Random isotopes in a harmonic two-sublattice square lattice: the zero-point energy

Atoms of mass 1 on the infinite two-sublattice square lattice (A and B sites alternate as on a chessboard) have one displacement x each. An A site (1/2 of all) has 4 neighbours, and a B site has 4 neighbours. A bond costs ½K(x_i − x_j)², with K = 1. Independently, with probability 2/3, each B atom has its mass multiplied by 4.
Bound the quantum ground-state energy per atom, e, with ħ = 1.

Bounds and ranges, including those in percent, are rounded outwards (lower ends down, upper ends up). Gaps and other percentages come from the printed bounds.

Let ξ = 1 or 1/4 be the factor on a B atom's inverse mass, so that ξ_k = ⟨ξᵏ⟩ = 1/2, 3/8, 11/32, 43/128. With D the force-constant matrix in mass-weighted coordinates, e = ½ tr √D per atom. This is 0.9580678 to 0.9580979 if every ξ = 1, and 0.7222546 to 0.7222742 if every ξ = 1/4. It is jointly concave in the ξ's and, as a trace norm, jointly convex in their square roots. By Jensen's inequality, the uniform crystal with ξ = 1/2 gives e ≤ 0.818911, and that with ξ = 4/9 = ⟨√ξ⟩² gives e ≥ 0.799879. With Φ the force constants, D has the spectrum of D′ = √Φ M⁻¹ √Φ, which is linear in the ξ's. Raising one ξ lowers D′^(−1/2), and with it the slope of e in any other, so e is also concave in the probability. Two pure domains thus give e ≥ 1/3 × 0.9580678 + 2/3 × 0.7222546 ≥ 0.800859.

At most μ₀ = 1 mode per atom can have ω > 0. The moments μ_k = tr Dᵏ per atom are sums over closed walks on the atoms. Staying has the weight 4/m on A and 4/m on B, and stepping along a bond −K/m. Using one B atom j times brings a factor ξ_j:
μ₁ = 2 + 2ξ₁ = 3
μ₂ = 8 + 4ξ₁ + 8ξ₂ = 13
μ₃ = 32 + 24ξ₁ + 24ξ₂ + 32ξ₃ = 64
μ₄ = 128 + 128ξ₁ + 144ξ₂ + 20ξ₁² + 128ξ₃ + 128ξ₄ = 338

Now 2e sums ω over the modes, and μ_k sums ω²ᵏ. By Hölder's inequality, e ≤ ½√(μ₀μ₁) ≤ 0.8661 and e ≥ ½√(μ₁³/μ₂) ≥ 0.7205. Polynomials that are nonnegative for ω ≥ 0 and have no odd power beyond ω, summed over the modes, do better:
(ω − 1)²(ω − 2.5)²(ω² + 7ω + 14.75) = ω⁶ − 17ω⁴ + 138.1875ω² − 214.375ω + 92.1875 ≥ 0, so 428.75e ≤ 92.1875μ₀ + 138.1875μ₁ − 17μ₂ + μ₃, or e ≤ 0.8158.
ω(ω − 1.5)²(ω − 2.5)²(316ω³ + 2528ω² + 7201ω + 7680) = 316ω⁸ − 5597ω⁶ + 36387.25ω⁴ − 129135.9375ω² + 108000ω ≥ 0, so 216000e ≥ 129135.9375μ₁ − 36387.25μ₂ + 5597μ₃ − 316μ₄, or e ≥ 0.7674.

Such polynomials with n double roots need the moments up to μ_2n, and the best roots are Gauss nodes. The moments are exact, from an expansion in the fluctuations of ξ with the listed number of terms.
n | μ_2n/μ_(2n−1) | terms | e ≥ | e ≤ | gap/upper bound | seconds from n − 1 to n
2 | 5.28 | 51 | 0.769 | 0.813 | 5.4% | 0.002
3 | 5.80 | 183 | 0.7908 | 0.8046 | 1.7% | 0.003
4 | 6.17 | 578 | 0.7959 | 0.8029 | 0.87% | 0.005
5 | 6.41 | 1780 | 0.7981 | 0.8022 | 0.51% | 0.007
6 | 6.57 | 5093 | 0.79903 | 0.80164 | 0.33% | 0.02
8 | 6.75 | 41634 | 0.80019 | 0.80133 | 0.14% | 0.1
10 | 6.86 | 324863 | 0.80055 | 0.80120 | 0.081% | 1
12 | 6.94 | 2482093 | 0.800768 | 0.801145 | 0.047% | 11
The moments haven't caught up with the lower bound from uniform crystals, and 0.800859 ≤ e ≤ 0.801145.

The random mixture lies at most 0.036% above two pure domains. At other probabilities, with n = 11 or the domains for the lower bound:
probability | μ₁ | μ₂ | e ≥ | e ≤ | excess over domains
0.1 | 3.85 | 18.95 | 0.934486 (domains) | 0.934664 | at most 0.019%
0.25 | 3.625 | 17.375 | 0.899114 (domains) | 0.899387 | at most 0.031%
0.5 | 3.25 | 14.75 | 0.84016 (domains) | 0.84050 | at most 0.041%
0.75 | 2.875 | 12.125 | 0.781207 (domains) | 0.781487 | at most 0.036%
0.9 | 2.65 | 10.55 | 0.745835 (domains) | 0.746033 | at most 0.027%